Ground-state phase diagram of the 3-state Potts model on the compressed body-centred tetragonal lattice

The infinite compressed body-centred tetragonal lattice consists of the integer points (x, y, z) with all three coordinates even or all odd, with metric R² = 2x² + 2y² + z². Each site has one of 3 colours s, and H = Σ J δ(sᵢ, sⱼ), counting each pair once, with couplings labelled by symmetry class.

class | R² | example | pairs per site
1 | 4 | (0,0,0) to (0,0,2) | 1
2 | 5 | (0,0,0) to (1,1,1) | 4
6 | 16 | (0,0,0) to (2,2,0), Δz = 0 | 2

Bound the ground-state energy per site, E₀, for all real J₁, J₂ and J₆.

With spatial averages P = ⟨δ(sᵢ, sⱼ)⟩, the energy per site is E = J₁P₁ + 4J₂P₂ + 2J₆P₆. An inequality that holds in every state of a small cluster can be averaged over all the cluster's symmetry images. That makes it a linear constraint on these moments in any configuration, periodic or not. Below, a, b, c, … are the values on a cluster's sites, in order, and brackets give the classes of their pairs.

On the triangle a (0,0,0), b (2,2,0), c (1,1,1) [ac, bc in class 2; ab in 6], weights 1, 1, −1 give ⟨Σ N²⟩ = 3 − 4P₂ + 2P₆ ≥ 1, or L₁ = 1 − 2P₂ + P₆ ≥ 0. Here N is the total weight of the sites of one colour, and 3 integers with a given sum have the least Σ N² when as equal as possible.
On the triangle a (0,0,0), b (1,1,1), c (0,0,2) [ac in 1; ab, bc in 2], weights 1, −1, 1 give ⟨Σ N²⟩ = 3 + 2P₁ − 4P₂ ≥ 1, or L₂ = 1 + P₁ − 2P₂ ≥ 0.
On the rhombus a (0,0,0), b (−1,−1,1), c (1,1,1), d (0,0,2) [ad in 1; ab, ac, bd, cd in 2; bc in 6], unit weights give ⟨Σ N²⟩ = 4 + 2P₁ + 8P₂ + 2P₆ ≥ 4+1+1, or L₃ = −1 + P₁ + 4P₂ + P₆ ≥ 0.

These, with the obvious P₁ ≥ 0, 1 − P₁ ≥ 0, P₂ ≥ 0, P₆ ≥ 0 and 1 − P₆ ≥ 0, enclose a polytope with 8 vertices. As E is linear, its least value at a vertex bounds E₀ from below.

vertex | k with Lₖ = 0 | P₁ | P₂ | P₆ | E
I | 1, 2 | 1 | 1 | 1 | J₁ + 4J₂ + 2J₆
II | – | 1 | 0 | 1 | J₁ + 2J₆
III | 1, 2 | 0 | 1/2 | 0 | 2J₂
IV | 3 | 1 | 0 | 0 | J₁
V | 3 | 0 | 0 | 1 | 2J₆
VI | 1 | 1 | 1/2 | 0 | J₁ + 2J₂
VII | 2 | 0 | 1/2 | 1 | 2J₂ + 2J₆
VIII | 3 | 0 | 1/4 | 0 | J₂

Periodic structures realize these:
I: colour 1 everywhere.
II: colour 1 where x ≡ 0 mod 2; otherwise colour 2 (2-site cell).
III: colour 1 where x − z ≡ 0 mod 4; otherwise colour 2 (2-site cell).
IV: colour 1 where y ≡ 0 mod 3; colour 2 for 2; otherwise colour 3 (3-site cell).
V: colour 1 where z ≡ 0 mod 3; colour 2 for 2; otherwise colour 3 (3-site cell).
VI: colour 1 where y ≡ 0, 1 mod 4; otherwise colour 2 (4-site cell).
VII: colour 1 where z ≡ 0, 1 mod 4; otherwise colour 2 (4-site cell).
VIII: colour 1 at (0,0,0); colour 2 at (1,1,3); otherwise colour 3, with periods (0,2,0), (2,0,2), (2,0,−2) (4-site cell).

As all 8 are realized, the bound is always exact. A realized vertex is a ground state wherever no adjacent vertex (in brackets) is lower, for example:
II: J₂ ≥ 0 (I), J₆ ≤ 0 (IV), J₁ ≤ 0 (V).
III: J₁ + 2J₂ + 2J₆ ≥ 0 (I), J₁ ≥ 0 (VI), J₆ ≥ 0 (VII), J₂ ≤ 0 (VIII).
IV: J₆ ≥ 0 (II), 2J₆ ≥ J₁ (V), J₂ ≥ 0 (VI), J₂ ≥ J₁ (VIII).
V: J₁ ≥ 0 (II), J₁ ≥ 2J₆ (IV), J₂ ≥ 0 (VII), J₂ ≥ 2J₆ (VIII).
VI: J₂ + J₆ ≥ 0 (I), J₁ ≤ 0 (III), J₂ ≤ 0 (IV).
VII: J₁ + 2J₂ ≥ 0 (I), J₆ ≤ 0 (III), J₂ ≤ 0 (V).
VIII: J₂ ≥ 0 (III), J₁ ≥ J₂ (IV), 2J₆ ≥ J₂ (V).

The last table starts from the box in which each moment has its own range, and admits the Lₖ by cluster size. It counts the region's vertices and those that a structure realizes. The searches whose results were kept took 0.5 s.

inequalities | vertices | realized | relative volume
none | 8 | 4 | 1.60
up to 3 sites | 8 | 7 | 1.07
up to 4 sites | 8 | 8 | 1.00